Ground-state bootstrap of three planar rotors with cosine coupling

The angles φⱼ have period 2π, and nⱼ = −i ∂/∂φⱼ has no cut-off. H = n₁² + n₂² + 0.5n₃² + V, with
  V = −2 cos φ₁ − 2 cos φ₂ − 2 cos φ₃ − 4 cos(φ₁ + φ₂) + cos(φ₁ − φ₃) − 4 cos(φ₂ + φ₃).
Bound the ground energy E₀ on both sides.

Bounds, including derived ones, are rounded outwards (lower ones down, upper ones up). Gaps and growth factors come from the printed numbers.

The ground state is invariant under (φ₁, φ₂, φ₃) → (−φ₁, −φ₂, −φ₃). For an angle θ, write i[H, θ] = 2κm with [θ, m] = i, and V′ = i[m, V]. The stationarity of m sin tθ is the recursion 2κt⟨m cos tθ m⟩ = ⟨V′ sin tθ⟩ − ½κt³⟨cos tθ⟩. For instance, at t = 1:
  θ = φ₁ + φ₂: κ = 2, m = 0.5n₁ + 0.5n₂, V′ = sin φ₁ + sin φ₂ + 4 sin(φ₁ + φ₂) − 0.5 sin(φ₁ − φ₃) + 2 sin(φ₂ + φ₃)
    ⟨m cos θ m⟩ = (8 + 2⟨cos φ₁⟩ + 2⟨cos φ₂⟩ − 4⟨cos(φ₁ + φ₂)⟩ + 4⟨cos(φ₁ − φ₃)⟩ − ⟨cos(φ₂ + φ₃)⟩ − 2⟨cos(2φ₁ + φ₂)⟩ − 2⟨cos(φ₁ + 2φ₂)⟩ − 8⟨cos(2φ₁ + 2φ₂)⟩ + ⟨cos(2φ₁ + φ₂ − φ₃)⟩ − 4⟨cos(φ₁ + 2φ₂ + φ₃)⟩)/16
  θ = φ₁: κ = 1, m = n₁, V′ = 2 sin φ₁ + 4 sin(φ₁ + φ₂) − sin(φ₁ − φ₃)
    ⟨m cos θ m⟩ = 0.5 − 0.25⟨cos φ₁⟩ + ⟨cos φ₂⟩ − 0.25⟨cos φ₃⟩ − 0.5⟨cos 2φ₁⟩ − ⟨cos(2φ₁ + φ₂)⟩ + 0.25⟨cos(2φ₁ − φ₃)⟩
  θ = φ₁ − φ₃: κ = 1.5, m = (2n₁ − n₃)/3, V′ = (4 sin φ₁ − 2 sin φ₃ + 8 sin(φ₁ + φ₂) − 3 sin(φ₁ − φ₃) − 4 sin(φ₂ + φ₃))/3
    ⟨m cos θ m⟩ = (−6 + 4⟨cos φ₁⟩ + 8⟨cos φ₃⟩ + 8⟨cos(φ₁ + φ₂)⟩ − 9⟨cos(φ₁ − φ₃)⟩ + 16⟨cos(φ₂ + φ₃)⟩ − 8⟨cos(2φ₁ − φ₃)⟩ − 4⟨cos(φ₁ − 2φ₃)⟩ − 16⟨cos(2φ₁ + φ₂ − φ₃)⟩ + 6⟨cos(2φ₁ − 2φ₃)⟩ − 8⟨cos(φ₁ − φ₂ − 2φ₃)⟩)/36

For a real periodic F, H is the local energy ε = (H exp F)/exp F plus a positive form in the operators ∂ⱼ − ∂ⱼF. Take
  F = 0.9 cos φ₁ + 0.9 cos φ₂ + 1.4 cos φ₃ + 0.5 cos(φ₁ + φ₂) − 0.1 cos(φ₁ − φ₃) + 0.6 cos(φ₂ + φ₃)
  ∂₁F = −0.9 sin φ₁ − 0.5 sin(φ₁ + φ₂) + 0.1 sin(φ₁ − φ₃)
  ∂₂F = −0.9 sin φ₂ − 0.5 sin(φ₁ + φ₂) − 0.6 sin(φ₂ + φ₃)
  ∂₃F = −1.4 sin φ₃ − 0.1 sin(φ₁ − φ₃) − 0.6 sin(φ₂ + φ₃)
  ε = −1.8275 − 1.48 cos φ₁ − 1.97 cos φ₂ − 1.75 cos φ₃ + 0.405 cos 2φ₁ − 2.97 cos(φ₁ + φ₂) + 0.55 cos(φ₁ − φ₃) + 0.405 cos 2φ₂ − 3.05 cos(φ₂ + φ₃) + 0.49 cos 2φ₃ + 0.45 cos(2φ₁ + φ₂) − 0.09 cos(2φ₁ − φ₃) + 0.45 cos(φ₁ + 2φ₂) − 0.07 cos(φ₁ − 2φ₃) + 0.54 cos(2φ₂ + φ₃) + 0.42 cos(φ₂ + 2φ₃) + 0.25 cos(2φ₁ + 2φ₂) − 0.05 cos(2φ₁ + φ₂ − φ₃) + 0.0075 cos(2φ₁ − 2φ₃) + 0.3 cos(φ₁ + 2φ₂ + φ₃) − 0.03 cos(φ₁ − φ₂ − 2φ₃) + 0.27 cos(2φ₂ + 2φ₃)
A sum of squares proves ε ≥ −9.05, so E₀ ≥ −9.05.

At level L, an operator O combines products of up to L of V's exponentials, and of up to L − 1 with one nⱼ. Every state has ⟨O†O⟩ ≥ 0, and the ground state is stationary and has ⟨O†[H, O]⟩ ≥ 0 too. The least and greatest ⟨H⟩ that they allow bound E₀, by exactly checked semidefinite duals. The gap is from the lower bound to the best trial energy, relative to the zero-point energy, E₀ − min V ≈ 4.41.

L | operators | lower, from ⟨O†O⟩ alone | lower | upper | gap | seconds
1 | 16 | −8.91 | −8.87 | none | 0.064 | 0.1
2 | 94 | −8.602 | −8.5908 | −7.84 | 4.5×10⁻⁴ | 30

Trial states give E₀ ≤ −8.33 (a product state) and E₀ ≤ −8.5888 (all |nⱼ| ≤ 9). With constraints left out at level 2:

restriction | lower | distance from the best trial energy grows by
⟨O†[H, O]⟩ ≥ 0 only at level 1, stationarity kept | −8.601 | ×6.1
no new operator uses φ₁ | −8.5934 | ×2.3
no new operator uses φ₃ | −8.5923 | ×1.8

The constraints bound other means too. The last two columns are uncertified.

mean of | certified at level 2, with ⟨H⟩ ≤ the trial energy | an optimum of ⟨O†O⟩ ≥ 0 at level 1 | product state
cos(φ₁ + φ₂) | [0.7737, 0.7755] | 0.78 | 0.74
cos(φ₁ − φ₃) | [0.7179, 0.7199] | 0.71 | 0.74
cos(φ₂ + φ₃) | [0.80822, 0.80915] | 0.81 | 0.78
cos φ₁ | [0.8115, 0.8137] | 0.81 | 0.84

The mean of cos(φ₁ − φ₃) is provably positive, so that term is frustrated. O = −0.2 sin φ₁ + 0.3 sin φ₂ − sin φ₃ has zero mean, ⟨O[H, O]⟩ ≤ 0.489 and ⟨O²⟩ ≥ 0.306, so E₁ − E₀ ≤ 1.599 (diagonalization gives 1.527). The harmonic approximation min V + ½Σω, with min V ≈ −13 and ω ≈ 1.65, 2.51, 5.09, gives −8.375, which is provably too high.